Pairing of 18 active spin-½ fermions in momentum shells of a periodic square: quasi-spin bounds

Above one frozen level, the model keeps seven levels at ε = 0, 1, 3, 4, 7, 8, 9 (in model units), with room for Ω = 4, 4, 4, 8, 4, 4, 8 time-reversed pairs. All 18 spin-½ fermions are paired (seniority 0). With p_j pairs in level j, and S₊ = Σ S_j₊ creating a pair in any state,
H = 2 p₂ + 6 p₃ + 8 p₄ + 14 p₅ + 16 p₆ + 18 p₇ − G S₊S₋, G = 0.4.
Bound the lowest energy E in this sector.

Bounds are rounded outwards (lower ones down, upper ones up), and the terms that go into them to the safe side. Gaps come from the printed numbers, unless stated otherwise.

The levels are quasi-spins 2, 2, 2, 4, 2, 2, 4, with S_j₊S_j₋ = p_j(Ω_j − p_j + 1). The Fermi sea p = (4, 4, 1, 0, 0, 0, 0) gives E ≤ 14 − 0.4·(4·1 + 4·1 + 1·4) = 9.2. The total quasi-spin is ≤ 18, so its Casimir gives S₊S₋ ≤ 9·28 = 252 and E ≥ 14 − 0.4·252 = −86.8. The state φ that attains 252 fills each level to 1/4, and has energy (1/4)·360 − 100.8 ≤ −10.8.

Schur complement. The state φ draws 9 of 36 places without replacement, so its energy variance is (9·27/35)·[5072/36 − (360/36)²] ≤ 283.89. Orthogonal to φ the quasi-spin is ≤ 17, so S₊S₋ ≤ 8·27 and H ≥ 14 − 0.4·216 = −72.4. The lower root of (−10.8 − E)(−72.4 − E) = 283.89 gives E ≥ −76.8.

Cauchy–Schwarz. With weights w = 0.15, 0.15, 0.12, 0.23, 0.1, 0.09, 0.16 of sum 1, S₊S₋ ≤ Σ S_j₊S_j₋/w_j, so H ≥ Σ f_j(p_j) with convex f_j:
f₁ = −(0.4/0.15) p(5 − p), increments −10.7, −5.3, 0, 5.3
f₂ = 2 p − (0.4/0.15) p(5 − p), increments −8.7, −3.3, 2.0, 7.3
f₃ = 6 p − (0.4/0.12) p(5 − p), increments −7.3, −0.7, 6.0, 12.7
f₄ = 8 p − (0.4/0.23) p(9 − p), increments −5.9, −2.4, 1.0, 4.5, 8.0, 11.5, 15.0, 18.4
f₅ = 14 p − (0.4/0.1) p(5 − p), increments −2.0, 6.0, 14.0, 22.0
f₆ = 16 p − (0.4/0.09) p(5 − p), increments −1.8, 7.1, 16.0, 24.9
f₇ = 18 p − (0.4/0.16) p(9 − p), increments −2.0, 3.0, 8.0, 13.0, 18.0, 23.0, 28.0, 33.0
The 9 smallest increments end at −2.0 (next: −1.8) and give p = (2, 2, 1, 2, 1, 0, 1), so E ≥ −16 − 12 − 7.34 − 8.35 − 2 + 0 − 2 ≥ −47.7.

Two-level pieces. Write H as a sum of six pieces, each with one step of the spectrum and a share of G, so that E is at least the sum of their minima. With q pairs above level k, a piece is tridiagonal in q, for two quasi-spins that Perron–Frobenius makes maximal.
k | piece | quasi-spins | q | lowest ≥
1 | 2 q − 0.04 S₊S₋ | 2, 16 | 5 to 9 | 3.39
2 | 4 q − 0.116 S₊S₋ | 4, 14 | 1 to 9 | −6.96
3 | 2 q − 0.06 S₊S₋ | 6, 12 | 0 to 9 | −6.31
4 | 6 q − 0.14 S₊S₋ | 10, 8 | 0 to 9 | −21.59
5 | 2 q − 0.032 S₊S₋ | 12, 6 | 0 to 9 | −5.49
6 | 2 q − 0.012 S₊S₋ | 14, 4 | 0 to 8 | −2.27
Piece 1 has diagonal (4.24, 5.28, 6.48, 7.84, 9.36) and off-diagonal −0.04·(√648, √1092, √1200, √864). Shifted by −3.39, its pivots are 0.850, 0.670, 0.483, 0.476, 3.1 > 0.
Summing all six, E ≥ −39.3.

Barta. No off-diagonal element of H is positive, so E is at least the least local energy Hψ/ψ of any ψ > 0. With the amplitude Π x_j^p_j on each placement of the 9 pairs, Hψ/ψ = Σ 2ε_j p_j − G[9 + (Σ p_j/x_j)(Σ (Ω_j − p_j) x_j)]. For x = 1, 0.887, 0.586, 0.51, 0.364, 0.333, 0.306, the five lowest of the 3,953 fillings p and the highest are
(0, 0, 0, 0, 0, 1, 8): 160 − 0.4·(9 + 29.147·16.427) ≥ −35.12
(0, 0, 0, 0, 1, 0, 8): 158 − 0.4·(9 + 28.8911·16.396) ≥ −35.08
(0, 0, 0, 0, 0, 2, 7): 158 − 0.4·(9 + 28.882·16.4) ≥ −35.07
(0, 0, 0, 0, 1, 1, 7): 156 − 0.4·(9 + 28.627·16.369) ≥ −35.04
(0, 0, 0, 0, 0, 3, 6): 156 − 0.4·(9 + 28.617·16.373) ≥ −35.02
(0, 4, 0, 0, 0, 0, 5): 98 − 0.4·(9 + 20.85·14.13) ≥ −23.45
So E ≥ −35.12.

The projected BCS state (S₁₊ + 0.84 S₂₊ + 0.59 S₃₊ + 0.51 S₄₊ + 0.34 S₅₊ + 0.3 S₆₊ + 0.27 S₇₊)⁹|0⟩/9! has a squared norm of about 1510, the t⁹ coefficient of (1 + t)⁴ (1 + 0.7056 t)⁴ (1 + 0.3481 t)⁴ (1 + 0.2601 t)⁸ (1 + 0.1156 t)⁴ (1 + 0.09 t)⁴ (1 + 0.0729 t)⁸. It has ⟨p⟩ ≈ 2.29, 1.93, 1.23, 1.98, 0.502, 0.400, 0.659 and, from unrounded values, Σ 2ε_j⟨p_j⟩ ≤ 52.4282 and ⟨S₊S₋⟩ ≥ 206.3863, so E ≤ 52.4282 − 0.4·206.3863 ≤ −30.126. Barta's least and greatest local energies Hψ/ψ for a converged ψ > 0 (3,953 components, 0.1 s) give −30.149 ≤ E ≤ −30.148, with ⟨p⟩ ≈ 2.29, 1.93, 1.24, 1.96, 0.497, 0.407, 0.675. That upper bound is a gain of 39.348 on the sea, of which this projected state misses 0.056%.

The column G = 0.4 gives the gap from each lower bound above to −30.148, as a share of that gain. The other two use their own gains, and retuned, unrounded bounds.
method | G = 0.1 | G = 0.4 | G = 1.6 | time
Casimir | 2543% | 144% | 23% | <1 ms
Schur | 2557% | 119% | 7.5% | <1 ms
Cauchy–Schwarz | 362% | 45% | 26% | 90 ms
two-level pieces | 382% | 23% | 0.90% | 0.1 s
Barta | 268% | 13% | 0.45% | 0.1 s